A sum of squares for the transverse-field Ising model on a graph of five sites and five bonds

Each site has a spin ½ with Pauli matrices X, Y, Z, and a string is a product of these. Enclose the lowest eigenvalue E₀ of
  (a) H = −4Z₁Z₂ − 4Z₂Z₃ − Z₂Z₄ − Z₂Z₅ − 3Z₄Z₅ − 2X₁ − 2X₂ − 2X₃ − 2X₄ − 2X₅
  (b) H = −Z₁Z₂ − Z₂Z₃ − Z₂Z₄ − Z₂Z₅ − Z₄Z₅ − X₁ − X₂ − X₃ − X₄ − X₅

Bounds are rounded outwards (lower ones down, upper ones up). Unless stated otherwise, percentages come from the rounded numbers as printed.

(a) Giving each term its own lowest eigenvalue, E₀ ≥ −23. The aim is to write the energy as a constant plus squares A†A, whose means cannot be negative. H is unchanged by the site permutations (1 3) and (4 5). Average the ground state over the group that these generate, and write ≃ between operators that then have equal means. Then H ≃ −8Z₁Z₂ − 2Z₂Z₄ − 3Z₄Z₅ − 4X₁ − 2X₂ − 4X₄. In A†A, two strings with real coefficients leave a cross term only if they commute, and a relative factor i reverses that. Take
  A₁ = 4 − 2Z₂Z₄ − 8X₂ − 6iZ₁Y₂ − 3iZ₂Y₃
    A₁†A₁ = 129 − 16Z₂Z₄ − 64X₂ + 24Z₁X₂Z₄ − 96Z₁Z₂ + 48Y₂Y₃ ≃ 129 − 16Z₂Z₄ − 64X₂ + 24Z₁X₂Z₄ − 96Z₁Z₂ + 48Y₁Y₂
  A₂ = 8 − 4Z₂Z₅ − 4Z₄Z₅ − 4X₄ + iY₂Z₃ + 4iZ₂Y₅
    A₂†A₂ = 129 − 64Z₂Z₅ − 64Z₄Z₅ − 64X₄ + 32Z₂Z₄ + 32Z₂X₄Z₅ − 8X₂Z₃Z₅ − 32X₅ − 32Z₂Z₄X₅ ≃ 129 − 32Z₂Z₄ − 64Z₄Z₅ − 96X₄ − 8Z₁X₂Z₄
  A₃ = 6Z₁ − 5Z₂ − 3iY₁ + iY₂
    A₃†A₃ = 71 − 60Z₁Z₂ − 36X₁ − 10X₂ − 6Y₁Y₂
Let W = A₁†A₁ + 3A₂†A₂ + 8A₃†A₃, and compare it with the energy term by term:
operator | coefficient in W | in 72H
Z₁Z₂ | −96 + 8·(−60) = −576 | −576
Z₂Z₄ | −16 + 3·(−32) = −112 | −144
Z₄Z₅ | 3·(−64) = −192 | −216
X₁ | 8·(−36) = −288 | −288
X₂ | −64 + 8·(−10) = −144 | −144
X₄ | 3·(−96) = −288 | −288
Z₁X₂Z₄ | 24 + 3·(−8) = 0 | 0
Y₁Y₂ | 48 + 8·(−6) = 0 | 0
1 | 129 + 3·129 + 8·71 = 1084 | 0
So 72H ≃ W − 1084 − 32Z₂Z₄ − 24Z₄Z₅. As ⟨W⟩ ≥ 0 and no string's mean exceeds 1 in size, E₀ ≥ (−1084 − 32 − 24)/72 = −95/6 ≥ −15.8334.

For an upper bound, take these blocks side by side (unnormalized, with Z = 1 on ↑):
  4|↑⟩ + |↓⟩ on site 1, with ⟨X₁⟩ = 8/17, ⟨Z₁⟩ = 15/17
  7|↑↑⟩ + 2|↑↓⟩ + |↓↑⟩ on sites 2 and 3, with ⟨X₂⟩ = 7/27, ⟨Z₂⟩ = 26/27, ⟨X₃⟩ = 14/27, ⟨Z₂Z₃⟩ = 22/27
  4|↑↑⟩ + |↑↓⟩ + |↓↑⟩ + |↓↓⟩ on sites 4 and 5, with ⟨X₄⟩ = ⟨X₅⟩ = 10/19, ⟨Z₄⟩ = ⟨Z₅⟩ = ⟨Z₄Z₅⟩ = 15/19
A term's mean is the product of its parts' means in the blocks. This gives ⟨H⟩ = −4·(15/17)·(26/27) − 4·(22/27) − (26/27)·(15/19) − (26/27)·(15/19) − 3·(15/19) − 2·(8/17) − 2·(7/27) − 2·(14/27) − 2·(10/19) − 2·(10/19) ≤ −15.1488.

Hence −15.8334 ≤ E₀ ≤ −15.1488, a gap of 4.5% of the trial energy's depth below the spectrum's mean (at 0). Numerically (uncertified) E₀ ≈ −15.4572, so the lower bound has 55% of the slack. Of the unrounded lower bound's slack in the ground state, in shares rounded to add up, the squares in turn hold 26%, 10%, 4%, and the leftover terms 60%.

(b) Term by term, E₀ ≥ −10. Average as before. Then H ≃ −2Z₁Z₂ − 2Z₂Z₄ − Z₄Z₅ − 2X₁ − X₂ − 2X₄. Take
  A₁ = 5 − 3Z₂Z₄ + Z₄Z₅ − 6X₂ − 2iZ₁Y₂ − iZ₂Y₃ − 2iY₂Z₅
    A₁†A₁ = 80 − 30Z₂Z₄ + 10Z₄Z₅ − 60X₂ − 30Z₂Z₅ + 12Z₁X₂Z₄ − 24Z₁Z₂ + 12Y₂Y₃ + 8Z₁Z₅ ≃ 80 − 60Z₂Z₄ + 10Z₄Z₅ − 60X₂ + 12Z₁X₂Z₄ − 24Z₁Z₂ + 12Y₁Y₂ + 8Z₁Z₄
  A₂ = 11 − 2Z₂Z₄ − 4Z₂Z₅ − 4Z₄Z₅ − 6X₅ + iY₂Z₃ + 3iZ₂Y₄
    A₂†A₂ = 203 − 12Z₂Z₄ − 72Z₂Z₅ − 72Z₄Z₅ − 132X₅ + 24Z₂Z₄X₅ − 4X₂Z₃Z₄ − 12X₄ − 8X₂Z₃Z₅ − 24Z₂X₄Z₅ ≃ 203 − 84Z₂Z₄ − 72Z₄Z₅ − 144X₄ − 12Z₁X₂Z₄
  A₃ = 6Z₂ − 10Z₃ − iY₂ + 7iY₃
    A₃†A₃ = 186 − 120Z₂Z₃ − 12X₂ − 140X₃ − 14Y₂Y₃ ≃ 186 − 120Z₁Z₂ − 12X₂ − 140X₁ − 14Y₁Y₂
Let W = A₁†A₁ + A₂†A₂ + A₃†A₃:
operator | in W | in 72H
Z₁Z₂ | −24 − 120 = −144 | −144
Z₂Z₄ | −60 − 84 = −144 | −144
Z₄Z₅ | 10 − 72 = −62 | −72
X₁ | −140 | −144
X₂ | −60 − 12 = −72 | −72
X₄ | −144 | −144
Z₁X₂Z₄ | 12 − 12 = 0 | 0
Y₁Y₂ | 12 − 14 = −2 | 0
Z₁Z₄ | 8 | 0
1 | 80 + 203 + 186 = 469 | 0
So 72H ≃ W − 469 − 10Z₄Z₅ − 4X₁ + 2Y₁Y₂ − 8Z₁Z₄. Thus E₀ ≥ (−469 − 10 − 4 − 2 − 8)/72 = −493/72 ≥ −6.8473.

For an upper bound, take these blocks side by side:
  |↑↑⟩ + 3|↑↓⟩ + |↓↑⟩ + 7|↓↓⟩ on sites 1 and 2, with ⟨X₁⟩ = 11/15, ⟨X₂⟩ = 1/3, ⟨Z₂⟩ = −14/15, ⟨Z₁Z₂⟩ = 2/3
  |↑⟩ + 2|↓⟩ on site 3, with ⟨X₃⟩ = 4/5, ⟨Z₃⟩ = −3/5
  |↑↑⟩ + 2|↑↓⟩ + 2|↓↑⟩ + 7|↓↓⟩ on sites 4 and 5, with ⟨X₄⟩ = ⟨X₅⟩ = 16/29, ⟨Z₄⟩ = ⟨Z₅⟩ = −24/29, ⟨Z₄Z₅⟩ = 21/29
This gives ⟨H⟩ = −2/3 − (−14/15)·(−3/5) − (−14/15)·(−24/29) − (−14/15)·(−24/29) − 21/29 − 11/15 − 1/3 − 4/5 − 16/29 − 16/29 ≤ −6.4657.

Hence −6.8473 ≤ E₀ ≤ −6.4657, a gap of 5.9% of the trial energy's depth below the spectrum's mean (at 0). Numerically E₀ ≈ −6.6392, so the lower bound has 55% of the slack. The squares hold 21%, 10%, 7%, and the leftover terms 62%.